Frustrating spins 1 on a triply bridged pair of tetrahedra

All 8 sites have spin s = 1. H = Σ J Sᵢ·Sⱼ over 15 bonds:
J = 2 on 2–7, 3–6, 4–5
J = 1 on 1–4, 2–4, 3–4, 5–6, 5–7, 6–8, 7–8
J = x on 1–2, 1–3, 2–3, 5–8, 6–7
As x rises from 0, bound the first point x* at which the ground state's total spin changes.

Bounds are rounded outwards (lower ones down, upper ones up), and the intercepts and slopes of the states' lines are rounded up. Percentages come from the printed bounds.

Write H = A + xB. For x ≤ 0, Lieb–Mattis applies to the sublattices {1,2,3,5,8} and {4,6,7}, of spins 5×1 = 5 and 3×1 = 3, so S = 2. Let E be the lowest energy with S = 2, and F that of the other 8 sectors. Certified diagonalization (<0.1 s) gives, at x = 0:
S | multiplets | energy ≥ | slope ⟨B⟩ ≤
0 | 91 | −15.293 | 0.176
1 | 232 | −16.046 | 1.947
2 | 280 | −16.929 | 4.104
3 | 238 | −14.391 | 4.131
4 | 154 | −10.934 | 4.193
5 | 76 | −6.508 | 4.328
The 3 sectors left out have energy ≥ −1.077.

Split B into solvable pieces, with S(…) summing spins:
  0.5 S(1,2,3)² ≥ 0
  S₅·S₈ ≥ −1×(1 + 1) = −2
  S₆·S₇ ≥ −1×(1 + 1) = −2
Subtract the squares' s(s+1) terms, 1.5×2 = 3. So B ≥ −2 − 2 − 3 = −7. By Weyl, F ≥ −16.046 − 7x while E's state at x = 0 gives E ≤ −16.928 + 4.104x, so x* ≥ 0.882/11.104 ≥ 0.0794.

E and F are concave, so they lie above their chords and below their states' lines ⟨A⟩ + x⟨B⟩. The spin holds while one of E's lines is under F's chords, and has changed once one of F's lines is under E's chords. A coarse scan first finds the spin changed at x = 0.5, so start there.
x = 0.5: E ≥ −15.139 with line −16.526 + 2.777x, and F ≥ −15.39 (S = 0) with line −15.086 − 0.606x.
  −16.526 + 2.777x minus F's chord is −0.48 at 0 and 0.2525 at 0.5, so x* ≥ 0.5×0.48/0.7325 ≥ 0.32.
  −15.086 − 0.606x minus E's chord is 1.843 at 0 and −0.25 at 0.5, so x* ≤ 0.5×1.843/2.093 ≤ 0.45.
x = 0.4: E ≥ −15.438 with line −16.716 + 3.197x, and F ≥ −15.454 (S = 1) with line −15.851 + 0.995x.
  −16.716 + 3.197x minus F's chord is −0.67 at 0 and 0.0168 at 0.4, so x* ≥ 0.4×0.67/0.6868 ≥ 0.3902.
  −15.851 + 0.995x minus E's chord is 1.078 at 0 and −0.015 at 0.4, so x* ≤ 0.4×1.078/1.093 ≤ 0.3946.
x = 0.392: E ≥ −15.4636 with line −16.728 + 3.2258x, and F ≥ −15.4614 (S = 1) with line −15.8597 + 1.0163x.
  [0, 0.392] is safe: at worst, at 0.392, −15.463 < −15.462.
  −16.728 + 3.2258x minus F's chord is −0.0020864 at 0.392 and 0.01632 at 0.4, so x* ≥ 0.392 + 0.008×0.0020864/0.0184064 ≥ 0.3929.
  −15.8597 + 1.0163x minus E's chord is 0.0022896 at 0.392 and −0.01518 at 0.4, so x* ≤ 0.392 + 0.008×0.0022896/0.0174696 ≤ 0.3931.

So 0.3929 ≤ x* ≤ 0.3931. The width is 0.051% of the lower end, and Weyl's bound reached 20% of that end. To first order in x, S = 1 would cross at (−16.046 + 16.929)/(4.104 − 1.947) ≈ 0.409. Classical spins start to cant near 0.365. Further diagonalization finds a ground state with S = 1 at x = 0.394; S = 0 at x = 0.5, 1, 1.5 and 2; S = 1 at x = 3, 5 and 10.